Local energies for Rydberg atoms with blockade on a graph of six sites and six bonds

The bonds ⟨ij⟩ are 1–2, 1–3, 2–4, 3–5, 4–5, 4–6. Each atom is 0 or 1 (excited, at energy δ), and bonded atoms are never both excited. Each allowed flip has amplitude −g. Enclose the lowest eigenvalue E₀ for
  (a) g = 1; δ = −1
  (b) g = 2; δ = −3

Bounds are rounded outwards (lower ones down, upper ones up). Percentages come from the rounded numbers as printed.

(a) No off-diagonal element is positive, so by Perron–Frobenius some ground state is nonnegative and has every symmetry. Up to the site permutation (1 3)(2 5), the amplitudes (with their weights) are ψ₁ on 000000 (1), ψ₂ on 100000 (2), ψ₃ on 010000 (2), ψ₄ on 000100 (1), ψ₅ on 000001 (1), ψ₆ on 100100 (2), ψ₇ on 100010 (2), ψ₈ on 100001 (2), ψ₉ on 010010 (1), ψ₁₀ on 010001 (2), ψ₁₁ on 100011 (2), ψ₁₂ on 010011 (1). The weight w counts the configurations that share an amplitude. H is symmetric for the squared norm Σ wψ², and ⟨H⟩ = Σ wψ(Hψ)/Σ wψ². On the amplitudes, H acts as
  (Hψ)₁ = −2ψ₂ − 2ψ₃ − ψ₄ − ψ₅
  (Hψ)₂ = −ψ₁ − ψ₂ − ψ₆ − ψ₇ − ψ₈
  (Hψ)₃ = −ψ₁ − ψ₃ − ψ₇ − ψ₉ − ψ₁₀
  (Hψ)₄ = −ψ₁ − ψ₄ − 2ψ₆
  (Hψ)₅ = −ψ₁ − ψ₅ − 2ψ₈ − 2ψ₁₀
  (Hψ)₆ = −ψ₂ − ψ₄ − 2ψ₆
  (Hψ)₇ = −ψ₂ − ψ₃ − 2ψ₇ − ψ₁₁
  (Hψ)₈ = −ψ₂ − ψ₅ − 2ψ₈ − ψ₁₁
  (Hψ)₉ = −2ψ₃ − 2ψ₉ − ψ₁₂
  (Hψ)₁₀ = −ψ₃ − ψ₅ − 2ψ₁₀ − ψ₁₁ − ψ₁₂
  (Hψ)₁₁ = −ψ₇ − ψ₈ − ψ₁₀ − 3ψ₁₁
  (Hψ)₁₂ = −ψ₉ − 2ψ₁₀ − 3ψ₁₂
The row sums are −6, −5, −5, −4, −6, −4, −5, −5, −5, −6, −6, −6, so E₀ ≥ −6 (Gershgorin).

For any positive ψ, the lowest level is a weighted average of the entry-by-entry ratios Hψ/ψ, as the overlap of ψ with that nonnegative ground state shows. So the least ratio is a lower bound (Barta), while ⟨H⟩ is an upper bound. ψ = (4, 3, 3, 2, 4, 2, 3, 3, 3, 4, 4, 4) gives Hψ = (−18, −15, −17, −10, −22, −9, −16, −17, −16, −23, −22, −23), with ratios of about −4.5, −5, −5.67, −5, −5.5, −4.5, −5.33, −5.67, −5.33, −5.75, −5.5, −5.75. The least gives E₀ ≥ −23/4 = −5.75, and ⟨H⟩ = (−72 − 90 − 102 − 20 − 88 − 36 − 96 − 102 − 48 − 184 − 176 − 92)/(16 + 18 + 18 + 4 + 16 + 8 + 18 + 18 + 9 + 32 + 32 + 16) = −1106/205 ≤ −5.3951.

ψ = (11, 8, 11, 5, 15, 4, 10, 11, 12, 17, 15, 19) gives Hψ = (−58, −44, −61, −24, −82, −21, −54, −60, −65, −94, −83, −103), with ratios of about −5.27, −5.5, −5.55, −4.8, −5.47, −5.25, −5.4, −5.45, −5.42, −5.53, −5.53, −5.42. The least gives E₀ ≥ −61/11 ≥ −5.5455, and ⟨H⟩ = (−638 − 704 − 1342 − 120 − 1230 − 168 − 1080 − 1320 − 780 − 3196 − 2490 − 1957)/(121 + 128 + 242 + 25 + 225 + 32 + 200 + 242 + 144 + 578 + 450 + 361) ≤ −5.4676.

Hence −5.5455 ≤ E₀ ≤ −5.4676, a gap of 3.2% of the trial energy's depth below the best unsymmetrized configuration (at −3). Numerically (uncertified) E₀ ≈ −5.4709, so the lower bound has 96% of the slack.

(b) Now
  (Hψ)₁ = −4ψ₂ − 4ψ₃ − 2ψ₄ − 2ψ₅
  (Hψ)₂ = −2ψ₁ − 3ψ₂ − 2ψ₆ − 2ψ₇ − 2ψ₈
  (Hψ)₃ = −2ψ₁ − 3ψ₃ − 2ψ₇ − 2ψ₉ − 2ψ₁₀
  (Hψ)₄ = −2ψ₁ − 3ψ₄ − 4ψ₆
  (Hψ)₅ = −2ψ₁ − 3ψ₅ − 4ψ₈ − 4ψ₁₀
  (Hψ)₆ = −2ψ₂ − 2ψ₄ − 6ψ₆
  (Hψ)₇ = −2ψ₂ − 2ψ₃ − 6ψ₇ − 2ψ₁₁
  (Hψ)₈ = −2ψ₂ − 2ψ₅ − 6ψ₈ − 2ψ₁₁
  (Hψ)₉ = −4ψ₃ − 6ψ₉ − 2ψ₁₂
  (Hψ)₁₀ = −2ψ₃ − 2ψ₅ − 6ψ₁₀ − 2ψ₁₁ − 2ψ₁₂
  (Hψ)₁₁ = −2ψ₇ − 2ψ₈ − 2ψ₁₀ − 9ψ₁₁
  (Hψ)₁₂ = −2ψ₉ − 4ψ₁₀ − 9ψ₁₂
The row sums are −12, −11, −11, −9, −13, −10, −12, −12, −12, −14, −15, −15, so E₀ ≥ −15.

ψ = (3, 2, 3, 1, 4, 1, 3, 3, 4, 5, 5, 6) gives Hψ = (−30, −26, −39, −13, −50, −12, −38, −40, −48, −66, −67, −82), with ratios of about −10, −13, −13, −13, −12.5, −12, −12.67, −13.33, −12, −13.2, −13.4, −13.67. The least gives E₀ ≥ −41/3 ≥ −13.6667, and ⟨H⟩ = (−90 − 104 − 234 − 13 − 200 − 24 − 228 − 240 − 192 − 660 − 670 − 492)/(9 + 8 + 18 + 1 + 16 + 2 + 18 + 18 + 16 + 50 + 50 + 36) = −3147/242 ≤ −13.0041.

ψ = (6, 5, 8, 2, 11, 2, 8, 9, 10, 15, 16, 19) gives Hψ = (−78, −65, −102, −26, −141, −26, −106, −118, −130, −198, −208, −251), with ratios of about −13, −13, −12.75, −13, −12.82, −13, −13.25, −13.11, −13, −13.2, −13, −13.21. The least gives E₀ ≥ −53/4 = −13.25, and ⟨H⟩ = (−468 − 650 − 1632 − 52 − 1551 − 104 − 1696 − 2124 − 1300 − 5940 − 6656 − 4769)/(36 + 50 + 128 + 4 + 121 + 8 + 128 + 162 + 100 + 450 + 512 + 361) ≤ −13.0786.

Hence −13.25 ≤ E₀ ≤ −13.0786, a gap of 4.2% of the trial energy's depth below the best unsymmetrized configuration (at −9). Numerically E₀ ≈ −13.0816, so the lower bound has 98% of the slack.